A sum of squares for two coupled anharmonic coordinates

(a) A particle in two dimensions has H = −∇² + V with V = x²y²/4 + y⁴/4 + x²/2 + xy/4 + 9y² (ħ²/2m = 1). E₀ is its lowest energy. Enclose E₀ between a sum of squares and a Gaussian.
(b) As in (a), with V = x²y²/4 + y⁴/4 + x²/2 + xy + 9y².
(c) As in (a), with V = x²y²/4 + y⁴/4 + x²/2 + 2xy + 9y².

Bounds are rounded outwards (lower ones down, upper ones up). Gaps and percentages come from the rounded numbers as printed.

(a) For any real vector field W, H = ΣAᵢ†Aᵢ + U with Aᵢ = ∂ᵢ + Wᵢ and U = V + div W − |W|². So E₀ ≥ min U.

W = (2x/3, 2y/3) has div W = 4/3 and |W|² = 4x²/9 + 4y²/9, so
  U = x²y²/4 + y⁴/4 + x²/18 + xy/4 + 77y²/9 + 4/3
    = y⁴/4 + (1/4)(xy − 1/2)² + (1/18)(x + 9y/2)² + 535y²/72 + 61/48
and E₀ ≥ 61/48 > 1.270.

W = (7x/10, 3y) has div W = 37/10 and |W|² = 49x²/100 + 9y², so
  U = x²y²/4 + y⁴/4 + x²/100 + xy/4 + 37/10
    = (1/4)(y² − 1/5)² + (1/4)(xy + 2/5)² + (1/100)(x + 5y/2)² + 3y²/80 + 73/20
and E₀ ≥ 73/20 = 3.65.

Upper bound. Let ψ² be Gaussian with covariance C = [[α, κ], [κ, β]] and mean 0, so that its kinetic energy is tr C⁻¹/4. Here ⟨V⟩ = αβ/4 + κ²/2 + 3β²/4 + α/2 + κ/4 + 9β. With α = 2/3, β = 1/6 and κ = 0, E₀ ≤ (3/8 + 3/2) + (1/36 + 1/48 + 1/3 + 3/2) = 541/144 < 3.757.

So 3.650 ≤ E₀ ≤ 3.757, a gap of 2.8% of the zero-point energy. Numerically (uncertified) E₀ ≈ 3.7549. On the same scale the lower bounds 1.270 and 3.650 miss it by 66% and 2.8%, and the upper by 0.056%.

(b) W = (2x/3, 2y/3) has div W = 4/3 and |W|² = 4x²/9 + 4y²/9, so
  U = x²y²/4 + y⁴/4 + x²/18 + xy + 77y²/9 + 4/3
    = y⁴/4 + x²y²/4 + (1/18)(x + 9y)² + 73y²/18 + 4/3
and E₀ ≥ 4/3 > 1.333.

W = (3x/5, 14y/5) has div W = 17/5 and |W|² = 9x²/25 + 196y²/25, so
  U = x²y²/4 + y⁴/4 + 7x²/50 + xy + 29y²/25 + 17/5
    = (1/4)(y² − 2/25)² + (1/4)(xy + 2/5)² + (7/50)(x + 20y/7)² + 2y²/35 + 2099/625
and E₀ ≥ 2099/625 > 3.358.

Upper bound. Here ⟨V⟩ = αβ/4 + κ²/2 + 3β²/4 + α/2 + κ + 9β. With α = 2/3, β = 1/6 and κ = 0, E₀ ≤ (3/8 + 3/2) + (1/36 + 1/48 + 1/3 + 3/2) = 541/144 < 3.757.

So 3.358 ≤ E₀ ≤ 3.757, a gap of 11% of the zero-point energy. Numerically (uncertified) E₀ ≈ 3.7414. On the same scale the lower bounds 1.333 and 3.358 miss it by 64% and 10%, and the upper by 0.42%.

(c) W = (3x/5, 3y/5) has div W = 6/5 and |W|² = 9x²/25 + 9y²/25, so
  U = x²y²/4 + y⁴/4 + 7x²/50 + 2xy + 216y²/25 + 6/5
    = (1/4)(y² − 18/25)² + x²y²/4 + (7/50)(x + 50y/7)² + 13y²/7 + 669/625
and E₀ ≥ 669/625 > 1.070.

W = (x/2, 5y/2) has div W = 3 and |W|² = x²/4 + 25y²/4, so
  U = x²y²/4 + y⁴/4 + x²/4 + 2xy + 11y²/4 + 3
    = (1/4)(y² − 1/2)² + (1/4)(xy + 2/3)² + (1/4)(x + 10y/3)² + 2y²/9 + 407/144
and E₀ ≥ 407/144 > 2.826.

W = (13x/20 + 11y/40, 11x/40 + 3y) has div W = 73/20 and |W|² = 797x²/1600 + 803xy/400 + 14521y²/1600, so
  U = x²y²/4 + y⁴/4 + 3x²/1600 − 3xy/400 − 121y²/1600 + 73/20
    = (1/4)(y² − 153/800)² + (1/4)(xy + 1/200)² + (3/1600)(x − 8y/3)² + y²/150 + 372823/102400
and E₀ ≥ 372823/102400 > 3.640.

Upper bound. Here ⟨V⟩ = αβ/4 + κ²/2 + 3β²/4 + α/2 + 2κ + 9β. With α = 2/3, β = 1/6 and κ = −1/15, E₀ ≤ (25/64 + 25/16) + (3/100 + 1/48 + 1/3 − 2/15 + 3/2) = 17779/4800 < 3.704.

So 3.640 ≤ E₀ ≤ 3.704, a gap of 1.7% of the zero-point energy. Numerically (uncertified) E₀ ≈ 3.6959. On the same scale the lower bounds 1.070, 2.826 and 3.640 miss it by 71%, 24% and 1.5%, and the upper by 0.22%.